Weighted Anderson clusters for a spin-½ Heisenberg strip with two sites, one hexagon and two heptagons per cell

Each cell n ∈ ℤ has spins aₙ and bₙ of length ½ (ħ = 1), and

H = Σₙ [aₙ·bₙ₊₁ + bₙ·aₙ₊₂ + aₙ·aₙ₊₂].

Bound the ground-state energy per cell, e, by sharing each coupling among its copies in a finite cluster, equally and then optimally.

Gaps come from the printed, rounded bounds.

If the translates of K add up to H, then e is at least K's lowest level. All bounds are verified and rounded outwards. On the consecutive sites a₁, b₁, a₂, b₂, a₃ (written a₁…a₃), equal shares give

K = a₁·b₂ + b₁·a₃ + a₁·a₃.

The sectors of K begin at −(3 + 2√3)/4 ≈ −1.61603 for total spin ½ (5 multiplets), −0.957 for 3/2 (4) and 0.75 for 5/2 (1). So e ≥ −1.617.

On a₁…a₄, equal shares give

K = (1/2) (a₁·b₂ + a₂·b₃ + b₁·a₃ + b₂·a₄ + a₁·a₃ + a₂·a₄).

The sectors of K begin at −1.4181 for total spin ½ (14 multiplets), −0.976 for 3/2 (14), −0.200 for 5/2 (6) and 0.75 for 7/2 (1). So e ≥ −1.419.

The lowest multiplet has ⟨a₁·b₂⟩ = −0.46 and ⟨a₂·b₃⟩ = −0.61; ⟨b₁·a₃⟩ = −0.61 and ⟨b₂·a₄⟩ = −0.46. To first order, moving part of a positive coupling to a copy with a higher mean raises the level. Optimizing and rounding gives

K = 0.75 a₁·b₂ + 0.25 a₂·b₃ + 0.25 b₁·a₃ + 0.75 b₂·a₄ + 0.5 a₁·a₃ + 0.5 a₂·a₄.

The sectors of K begin at −1.371 for total spin ½, −1.123 for 3/2, −0.505 for 5/2 and 0.75 for 7/2. So e ≥ −1.371. This cluster's −1.370 in the table below uses the shares before rounding.

Matrix-product states of bond dimension χ give e ≤ −0.722 (χ = 2), −0.876 (χ = 4), −0.963 (χ = 8), −0.985 (χ = 16), −1.001 (χ = 32) and −1.005 (χ = 48). For 12 of the 19 clusters tried, picked by their results, the table has the lower bound with equal shares, that level's total spin, and the bound with optimized shares. A gap is the distance to −1.005 as a fraction of |e| ≈ 1.005.

cluster | spins | states | equal shares | total spin | gap | optimized | gap | time
a₁…a₃ | 5 | 32 | −1.617 | ½ | 61% | −1.617 | 61% | 0.02 s
a₁…b₃ | 6 | 64 | −1.662 | 0 | 65% | −1.617 | 61% | 0.03 s
a₁…a₄ | 7 | 128 | −1.419 | ½ | 41% | −1.370 | 36% | 0.05 s
a₁…b₄ | 8 | 256 | −1.316 | 1 | 31% | −1.246 | 24% | 0.1 s
a₁…a₅ | 9 | 512 | −1.221 | ½ | 21% | −1.147 | 14% | 0.07 s
a₁…b₅ | 10 | 1024 | −1.180 | 1 | 17% | −1.147 | 14% | 0.2 s
a₁…a₆ | 11 | 2048 | −1.185 | ½ | 18% | −1.127 | 12% | 0.4 s
a₁…b₆ | 12 | 4096 | −1.195 | 0 | 19% | −1.125 | 12% | 0.7 s
a₁…a₇ | 13 | 8192 | −1.171 | ½ | 17% | −1.095 | 9.0% | 1 s
b₁…b₇ | 13 | 8192 | −1.168 | ½ | 16% | −1.107 | 10% | 1 s
a₁…b₇ | 14 | 16384 | −1.141 | 1 | 14% | −1.086 | 8.1% | 3 s
b₁…a₈ | 14 | 16384 | −1.141 | 1 | 14% | −1.086 | 8.1% | 3 s

So −1.086 ≤ e ≤ −1.005. The lower bound comes from the row b₁…a₈, whose shares are listed below. Optimized, a₁…a₆ already beats the −1.141 of 14 spins with equal shares. On a₁…a₆ optimizing gains 0.058. With the rest kept equal, reweighting aₙ·bₙ₊₁ alone recovers 75% of the unrounded gain; bₙ·aₙ₊₂ alone, 75%; aₙ·aₙ₊₂ alone, 0.3% (separate gains need not add up).

On b₁…a₈, the rounded shares below, listed from left to right, prove e ≥ −1.086. At the optimum, some state of the lowest level gives all copies of a term one mean. The means are uncertified.

term | copies' means at equal shares | new shares | common mean at the optimum | trial state
aₙ·bₙ₊₁ | −0.60, −0.45, −0.34, −0.34, −0.54 | 0.11, 0.19, 0.23, 0.26, 0.21 | −0.422 | −0.432
bₙ·aₙ₊₂ | −0.45, −0.51, −0.26, −0.28, −0.50, −0.52 | 0.09, 0.17, 0.26, 0.31, 0.09, 0.08 | −0.409 | −0.356
aₙ·aₙ₊₂ | −0.29, −0.26, −0.11, −0.37, −0.30 | 0.15, 0.22, 0.32, 0.15, 0.16 | −0.254 | −0.219

Periodic rings have the uncertified energies per cell −1.0778 for 6 cells (inside [−1.086, −1.005]), −1.0505 for 7 (inside) and −0.9376 for 8 (above).

With coupling J on aₙ·aₙ₊₂, the cluster a₁…a₄ has these rounded best shares. The upper bounds use χ ≤ 16.

J | equal-share bound | shares of aₙ·bₙ₊₁ | bₙ·aₙ₊₂ | aₙ·aₙ₊₂ | e ≥ | e ≤
0.25 | −1.259 | 1, 0 | 0, 1 | 0.125, 0.125 | −1.088 | −0.882
0.5 | −1.289 | 0.9, 0.1 | 0.1, 0.9 | 0.25, 0.25 | −1.168 | −0.907
1.5 | −1.627 | 0.75, 0.25 | 0.25, 0.75 | 0.75, 0.75 | −1.611 | −1.108
2 | −1.890 | 0.6, 0.4 | 0.4, 0.6 | 1, 1 | −1.884 | −1.262